Three different atoms in a one-dimensional trap

Atoms A, B and C of masses 1, 1 and 2 move on a continuous line, each in a harmonic trap with ħ = ω = 1. Pairs repel by gδ(x − x′), with g(AB) = 10, g(AC) = 2 and g(BC) = 5. E is the lowest level of odd parity of the internal motion, without the centre of mass's ½.

Bounds are rounded outwards (lower ones down, upper ones up). Gaps come from the printed numbers.

In mass-scaled coordinates this is a plane oscillator, where a pair of reduced mass μ makes a δ line of strength γ = g√μ: 10√(1/2) = 7.0711 for AB, 2√(2/3) = 1.6330 for AC and 5√(2/3) = 4.0825 for BC. Each ordering fills a wedge of angle φ, with cos²φ = (1/2) × (2/3)/1² = 1/3 (54.736°) for BAC, cos²φ = (1/2) × (2/3)/1² = 1/3 (54.736°) for ABC and cos²φ = (2/3) × (2/3)/2² = 1/9 (70.529°) for ACB. Free levels are 2, 2, 4, 4, 4, 4, 6, 6, …, and hard cores on all three pairs give 1 + 180°/70.529° in ACB, so 2 ≤ E ≤ 3.553.

In the free states with (1, 0) and (0, 1) quanta along and across AB, √π V = 7.0711 × [[1, 0], [0, 0]] + 1.6330 × [[1/3, 0.4714], [0.4714, 2/3]] + 4.0825 × [[1/3, −0.4714], [−0.4714, 2/3]] ≈ [[8.976, −1.155], [−1.155, 3.810]], with eigenvalues 3.564 and 9.222, so first order estimates 2 + 3.564/√π = 4.011, beyond even the hard-core value.

Weinstein weakens each line by letting it act on only n Hermite modes. With G their free resolvent, each negative eigenvalue of 1/γ + G(ε) is a level lifted above ε. Take ε = 2.91 and the mode x exp(−x²/2), which leaves 1.41 for the motion across. On one line G = Γ(−0.455)/2Γ(0.045) = −0.0826. Between lines whose directions differ by θ, √π G = Σⱼ C(2j, j) 4⁻ʲ cos²ʲ⁻¹θ (cos²θ − 2j sin²θ)/(2j + 2 − ε):
AB and AC, θ = 54.736°: √(1/3) × [−1/0.91 − (1/2)/1.09 − (7/24)/3.09 − (55/432)/5.09 − (175/3456)/7.09 + …], so the whole series gives G = −0.5496
AB and BC, θ = 54.736°: √(1/3) × [−1/0.91 − (1/2)/1.09 − (7/24)/3.09 − (55/432)/5.09 − (175/3456)/7.09 + …], so G = −0.5496
AC and BC, θ = 180° − 70.529°: −√(1/9) × [−1/0.91 − (5/6)/1.09 − (31/216)/3.09 − (235/11664)/5.09 − 0.00263/7.09 + …], so G = 0.3600.
On AB, AC and BC, 1/γ + G = [[0.1414 − 0.0826, −0.5496, −0.5496], [−0.5496, 0.6124 − 0.0826, 0.3600], [−0.5496, 0.3600, 0.2449 − 0.0826]], with eigenvalues −0.482, −0.0098 and 1.24. Of two free levels under 2.91, none can stay, so E ≥ 2.91. At 2.96, [[0.105, −0.539, −0.539], [−0.539, 0.576, 0.356], [−0.539, 0.356, 0.209]] lifts one of two, too few.

Rayleigh–Ritz with polynomials in each wedge's polar coordinates gives upper bounds. Gaps are relative to the shift from 2, about 0.936.
n | trial functions | lower | upper | gap | time
1 | 6 | 2.91 | 3.18 | 29% | 0.13 s
2 | 18 | 2.9339 | 2.9384 | 0.48% | 0.14 s
4 | 60 | 2.93531 | 2.93556 | 0.027% | 0.16 s
8 | 126 | 2.935509 | 2.935549 | 0.0043% | 0.22 s
16 | 270 | 2.9355402 | 2.9355473 | 0.00076% | 0.41 s
32 | 432 | 2.9355458 | 2.9355473 | 0.00016% | 1.0 s
So 2.9355458 ≤ E ≤ 2.9355473. Eight modes give 2.380 without AB (whose trial ⟨V⟩ is 0.009), 2.325 without AC (whose trial ⟨V⟩ is 0.307) and 2.257 without BC (whose trial ⟨V⟩ is 0.116).

The same methods enclose the other low levels of this symmetry.
level | free | bounds (lower at n = 8) | all cores hard
second | 2 | [3.662144, 3.662232] | 1 + 180°/54.736° ≈ 4.289 in BAC
third | 4 | [4.102162, 4.102166] | 1 + 180°/54.736° ≈ 4.289 in ABC
fourth | 4 | [4.85702, 4.85716] | 3 + 180°/70.529° ≈ 5.552 in ACB
fifth | 4 | [5.433746, 5.433780] | 1 + 360°/70.529° ≈ 6.104 in ACB
sixth | 4 | [5.59430, 5.59469] | 3 + 180°/54.736° ≈ 6.289 in BAC

Scaling all couplings:
g(AB), g(AC), g(BC) | lower at n = 16 | upper
1, 0.2, 0.5 | 2.1792136 | 2.1792138
5, 1, 2.5 | 2.6360408 | 2.6360440
20, 4, 10 | 3.2037178 | 3.2037278
100, 20, 50 | 3.483762 | 3.483774